Heat-bath dynamics of an Ising chain with second-neighbour coupling

Each site of an infinite chain has a spin + or −. A configuration's weight has a factor 1/3 for each pair of equal neighbours and 2/3 for each equal pair at distance 2. At rate 1 each site is redrawn given all the others. Bound the generator's gap Δ in equilibrium.

All bounds are rounded outwards (lower ones down, upper ones up), and net rates are rounded down. The percentage width comes from the printed bounds, as does the percentage after “at least”, which is rounded down.

Minus the generator is H = Σhᵢ, with projectors hᵢ = 1 − (conditional average over site i). In each context, with a dot for that site, the odds of +:− are
4:81 in ++·++
1:9 in ++·+− −+·++
4:9 in ++·−+ +−·++
1:1 in ++·−− +−·+− −+·−+ −−·++
4:1 in +−·−+
9:1 in +−·−− −−·−+
1:4 in −+·+−
9:4 in −+·−− −−·+−
81:4 in −−·−−

Path coupling gives Δ ≥ κ if a one-site difference between two copies always heals faster, by κ, than it spreads. It spreads to a neighbour at the difference of that neighbour's two flip rates. The worst contexts, one for each net rate:
context | healing rate | spreading rates at offsets −2,−1,1,2 | net
+−+−·+++− | 1 | 1/10, 2/5, 2/5, 1/10 | 0
++−+·+−++ | 1 | 9/170, 32/65, 32/65, 9/170 | −20/221
++++·−−++ | 1 | 9/170, 2/5, 32/65, 5/26 | −0.138
+++−·−+++ | 1 | 5/26, 2/5, 2/5, 5/26 | −12/65
++−−·++−+ | 1 | 5/26, 32/65, 32/65, 5/26 | −24/65
So it fails.

H² is H plus anticommutators, and only nearby ones can be negative. They obey {hᵢ,hⱼ} ≥ −c(hᵢ + hⱼ), with c the largest canonical correlation below 1 between the two sites, given the rest. The leading cases at each distance, one for each nonzero value:
context | joint weights | c²
++··++ | [[16,324], [324,729]] | 93312²/(340·1053·340·1053) = 82944/1221025
++··+− | [[4,36], [81,81]] | 2592²/(40·162·85·117) = 576/5525
++··−+ | [[4,9], [36,9]] | 288²/(13·45·40·18) = 64/325
++··−− | [[1,1], [9,1]] | 8²/(2·10·10·2) = 4/25
+−··+− | [[4,16], [9,4]] | 128²/(20·13·13·20) = 1024/4225
++·+·++ | [[4,81], [81,729]] | 3645²/(85·810·85·810) = 0.00280
++·+·+− | [[4,36], [81,324]] | 1620²/(40·405·85·360) = 9/1700
++·+·−+ | [[4,9], [81,81]] | 405²/(13·162·85·90) = 9/884
++·−·++ | [[4,9], [9,9]] | 45²/(13·18·13·18) = 25/676
++·−·−+ | [[4,1], [9,1]] | 5²/(5·10·13·2) = 1/52
+−·−·−+ | [[36,9], [9,1]] | 45²/(45·10·45·10) = 1/100
So c ≤ 32/65 and 5/26 at distances 1 and 2: H² ≥ (1 − 2Σc)H has coefficient −24/65 and fails.

The transfer matrix on ++, +−, −+, −− is [[2,9,0,0], [0,0,6,3], [3,6,0,0], [0,0,9,2]]/9. From (27x² + 12x + 5)(27x² − 24x − 5) = 0 its top eigenvalue is (4 + √31)/9, with left vector (1, 2.523, 2.523, 1) and right (1, 0.8409, 0.8409, 1). Unrounded, these give P(+++) = 0.033, P(++−) = 0.127, P(+−+) = 0.213, P(+−−) = 0.127, P(−++) = 0.127, P(−+−) = 0.213, P(−−+) = 0.127, P(−−−) = 0.033.

Upper bounds. A test function Σₓe^(ikx)uₓ gives Δ ≤ f/S, its Dirichlet form over its variance, per site. Below, [w] is 1 where the string w occurs and 0 elsewhere. For u = spin at k = 2π/3, f sums probability × rate × |change|² over one direction of each move that contributes: ++(−→+)++ 0.02963 × 4/85 × 4; ++(−→+)+− 0.04983 × 1/10 × 4; ++(−→+)−+ 0.03737 × 4/13 × 4; ++(−→+)−− 0.009877 × 1/2 × 4; −+(−→+)++ 0.04983 × 1/10 × 4; −+(−→+)+− 0.08380 × 1/5 × 4; −+(−→+)−+ 0.06285 × 1/2 × 4; −+(−→+)−− 0.01661 × 9/13 × 4; +−(−→+)++ 0.03737 × 4/13 × 4; +−(−→+)+− 0.06285 × 1/2 × 4; +−(−→+)−+ 0.02095 × 4/5 × 4; +−(−→+)−− 0.005537 × 9/10 × 4; −−(−→+)++ 0.009877 × 1/2 × 4; −−(−→+)+− 0.01661 × 9/13 × 4; −−(−→+)−+ 0.005537 × 9/10 × 4; −−(−→+)−− 0.001463 × 81/85 × 4. S is the Fourier sum of the covariances at all distances, and both come from unrounded values. The best few distinct bounds from each length of string, with k the best multiple of π/2 or π/3 for each u:
u | mean | covariance at distance 0, 1, … | k | S | f | Δ ≤
spin | 0 | 1.00, −0.359, −0.0137 | 2π/3 | 1.538 | 0.6999 | 0.456
[++] | 0.160 | 0.135, 0.00782, −0.0187 | 2π/3 | 0.1575 | 0.1468 | 0.933
[+−] | 0.340 | 0.224, −0.115, 0.0182 | π | 0.457 | 0.294 | 0.644
[++−] | 0.127 | 0.111, −0.0161, −0.0161 | 2π/3 | 0.1601 | 0.1683 | 1.06
[+−+] | 0.213 | 0.168, −0.0454, 0.0384 | π | 0.333 | 0.191 | 0.574
[+−+−] | 0.134 | 0.116, −0.0179, 0.0347, −0.0179 | π | 0.2568 | 0.1914 | 0.746
Optimizing u on 3, 4, 5, 7, 9 sites (4, 8, 16, 64, 256 parameters, 0.7 s) gives Δ ≤ 0.4234, 0.42110, 0.42103, 0.42102, 0.42102 at k = 37π/48.

Lower bounds. Let εₘ be the least nonzero level of m consecutive terms with the worst fixed boundary. Terms more than 2 apart commute, so their products are ≥ 0, and ‖h‖ ≤ 1. Squaring the block and adding its translates, as Knabe did, then gives Δ ≥ (mεₘ − 2²)/(m − 2), which no length below makes positive. A semidefinite program also finds a γ for which H² − γH splits into positive m-term pieces and positive distant products, so Δ ≥ γ.
m | largest matrix | εₘ ≥ | that boundary | unknowns in the program | γ | seconds
3 | 8 | 0.4572 | +−…−+ | 96 | 0.409 | 0.08
4 | 16 | 0.4461 | +−…−+ | 448 | 0.4163 | 0.2
5 | 32 | 0.4405 | +−…+− | 1920 | 0.42057 | 3
6 | 64 | 0.4411 | ++…+− | – | not run | 0.04
7 | 128 | 0.4415 | +−…−+ | – | not run | 0.2
8 | 256 | 0.4347 | +−…+− | – | not run | 0.8

So 0.42057 ≤ Δ ≤ 0.42102, a width of 0.11% of the upper bound. The level ε₈ exceeds Δ by at least 3.2%.